Weighted clusters for the transverse-field Ising antiferromagnet on a six-coordinated cubic net, J = (1, 1), h = 1.2

Spins 1/2 with Pauli matrices X, Y, Z sit on an infinite six-coordinated cubic net. Its 3D cell has eight sites (A1 to A8), and A7(0,−1,0) is A7 shifted by (0,−1,0) cells. Each cell's 24 bonds form two symmetry classes:
class 1, J₁ = 1: A1–A7(0,−1,0), A1–A7(−1,−1,0), A1–A7(0,−1,1), A2–A3, A2–A3(−1,1,0), A2–A3(0,1,1), A4–A8(0,0,2), A4–A8(0,1,2), A4–A8(−1,1,2), A5–A6(−2,0,0), A5–A6(−2,1,0), A5–A6(−2,1,1) (making sheets)
class 2, J₂ = 1: A1–A2, A1–A4, A1–A5, A2–A4, A2–A5, A3–A6, A3–A7, A3–A8, A4–A5, A6–A7, A6–A8, A7–A8 (making tetrahedra)
H = Σ J ZᵢZⱼ − h Σ Xᵢ counts each bond once, with h = 1.2. Bound the ground-state energy per site, e.

Bounds are rounded outwards (lower ones down, upper ones up). Unless stated otherwise, gaps and percentages come from the printed numbers.

Let z₁, z₂ be the means of ⟨ZZ⟩ over each class and x that of ⟨X⟩ over the sites. Then e = 1.5 z₁ + 1.5 z₂ − 1.2 x. A site's X term anticommutes with its half of its bonds, of norm 3. Their squares add, so e ≥ −√(1.2² + 3²) ≥ −3.2311.

Any state bounds e from above. These repeat a unit along the given cell vectors, perhaps with commuting or disjoint gates on top, so that interval arithmetic can evaluate them on the infinite lattice.
optimized unit | repeated by | e ≤
eight unentangled spins | (1,0,0) (0,1,0) (0,0,1) | −2.18 + 10⁻⁶
eight spins with 24 commuting gates exp(−iθSᶻSᶻ), one a bond, in local axes | (1,0,0) (0,1,0) (0,0,1) | −2.1819
one 16-site cluster | (1,0,0) (0,1,2) (0,1,0) | −2.1810
one 16-site cluster joined by four 4-site gates | (1,0,0) (1,−1,1) (0,1,1) | −2.1815

For Anderson's cluster bound, spread one cell's total couplings, 12 for z₁, 12 for z₂ and −9.6 for x, over the matching terms in a cluster, to make an operator W. Averaged over its symmetry copies, ⟨W⟩ = 8e in the ground state, so e ≥ λ/8 for its lowest eigenvalue λ. The weights can be tuned, and other terms added with weights that cancel over equivalent places, since neither changes that average. These are six of 44 clusters tried with tuned weights, each the best trade-off of bound and simplicity in its size range, except IV, picked as a weaker contrast:
I, A1 with four of its six neighbours: A1, A2, A7(0,−1,0), A4, A5
II, A1 with its six neighbours: A1, A2, A4, A5, A7(0,−1,0), A7(−1,−1,0), A7(0,−1,1)
III, A1 with its six neighbours and two further sites: A1, A2, A7(0,−1,0), A4, A5, A7(−1,−1,0), A7(0,−1,1), A6(−2,0,0), A8(0,0,2)
IV, a class-2 triangle with six of its ten neighbours: A1, A2, A5, A3, A7(0,−1,0), A3(−1,1,0), A6(−2,0,0), A7(−1,−1,0), A6(−2,1,0)
V, A1 with its six neighbours and three further sites: A1, A2, A4, A5, A7(0,−1,0), A7(−1,−1,0), A7(0,−1,1), A3, A6(−2,0,0), A8(0,0,2)
VI, A1 with its six neighbours and six further sites: A1, A2, A4, A5, A7(0,−1,0), A7(−1,−1,0), A7(0,−1,1), A3(−1,1,0), A3(0,1,1), A6(−2,1,0), A8(0,1,2), A6(−2,1,1), A8(−1,1,2)

The table has certified lower bounds on e, with the number of free weights in brackets. The gap is from a row's best bound to the best trial state's energy, relative to that energy's magnitude, 2.1819.
cluster | sites | bonds by class | equal weights | tuned weights | added pair terms | added three-site terms | gap | seconds
I | 5 | 1+6 | −2.5117 | −2.2540 (6) | −2.2526 (12) | −2.2507 (26) | 3.2% | 0.1
II | 7 | 3+6 | −2.3734 | −2.2101 (3) | −2.1903 (5) | −2.1901 (10) | 0.38% | 0.3
III | 9 | 5+6 | −2.2638 | −2.1972 (10) | −2.1874 (44) | not run | 0.25% | 0.9
IV | 9 | 6+3 | −2.3033 | −2.2517 (1) | none free | none free | 3.2% | 0.2
V | 10 | 6+6 | −2.2457 | −2.1930 (5) | −2.1865 (15) | −2.1860 (55) | 0.19% | 3
VI | 13 | 9+6 | −2.2523 | −2.1866 (5) | −2.1848 (27) | not run | 0.13% | 29
On VI, tuned weights close 93% of the gap from −2.2523 and added pair terms 2.6%. The 7 sites of II beat the 9 of IV by 0.0616.

Number the sites of V from 1 to 10. Each row's terms share its weight evenly.
for | terms | equal weight | mean in a ground state of that W | tuned weight
z₁ | 1–5, 1–6, 1–7 | 6 | −0.878 | 10.6
z₁ | 2–8, 3–10, 4–9 | 6 | −0.821 | 1.4
z₂ | 1–2, 1–3, 1–4 | 6 | −0.313 | 6.2
z₂ | 2–3, 2–4, 3–4 | 6 | −0.284 | 5.8
x | 1 | −0.96 | 0.174 | −4.1
x | 2, 3, 4 | −2.88 | 0.387 | −2
x | 5, 6, 7 | −2.88 | 0.464 | −3.3
x | 8, 9, 10 | −2.88 | 0.547 | −0.2
Equal weights let x be 0.174 on site 1 but 0.547 on the equivalent site 8. Tuning gives these two terms the weights −4.1 and −0.067, and both means become 0.344 in a mixture of the tuned W's lowest states. With these rounded weights, interval Cholesky factorization proves W ≥ −17.5441, so e ≥ −2.1931. The table's −2.1930 comes from a separate certificate, with the weights tuned to seven decimals.

That optimum still tells apart operators that the lattice makes equivalent. Added terms equalize the sets (a) and (b) in turn, each the best of up to four tried, using two of the ten further free weights.
set | added terms | mean just before its turn | weight
(a) | Y₁Y₂, Y₁Y₃, Y₁Y₄ | 0.024 | −0.5
(a) | Y₂Y₃, Y₂Y₄, Y₃Y₄ | 0.136 | 0.5
(b) | Y₁Y₅, Y₁Y₆, Y₁Y₇ | 0.059 | −0.1
(b) | Y₂Y₈, Y₃Y₁₀, Y₄Y₉ | 0.129 | 0.1
The eight earlier weights are now 11.1, 0.9, 6.1, 5.9, −4.1, −2, −3.3, −0.2. With this rounding, W ≥ −17.5005, so e ≥ −2.1876, a gain of 0.0055. With unrounded weights, the two steps bring 89% and 11% of the gain. The table's −2.1865 comes from a separate certificate, with all 15 free weights tuned to seven decimals.

The best lower bound is the table's entry for VI with added pair terms, whose certificate isn't printed. So −2.1848 ≤ e ≤ −2.1819.
uncertified mean | optimum of cluster VI | best trial state | difference × coefficient in e
z₁ | −0.8996 | −0.9066 | −0.0105
z₂ | −0.3014 | −0.3029 | −0.0023
x | 0.3193 | 0.3064 | 0.0155
The last column adds up to 0.0027, which differs from cluster VI's gap of 0.0029 owing to rounding.

Retuning cluster V, without added terms, at other values of h gives these bounds, beside its uncertified means:
h | e ≥ | z₁ | z₂ | x
0.45 | −2.0256 | −0.99 | −0.33 | 0.12
0.7 | −2.0628 | −0.97 | −0.32 | 0.18
0.95 | −2.1179 | −0.93 | −0.31 | 0.26
1.45 | −2.2906 | −0.82 | −0.28 | 0.44
1.7 | −2.4128 | −0.74 | −0.26 | 0.54
2.2 | −2.7276 | −0.56 | −0.21 | 0.71
Used as a trial state at another h, the original ground state has energy e + (−x)(h − 1.2), which can't be below that row's bound. Since e ≤ −2.1819, h = 1.45 gives x ≤ (−2.2906 + 2.1819)/(−0.25) ≤ 0.435 and h = 0.95 gives x ≥ (−2.1179 + 2.1819)/0.25 ≥ 0.256.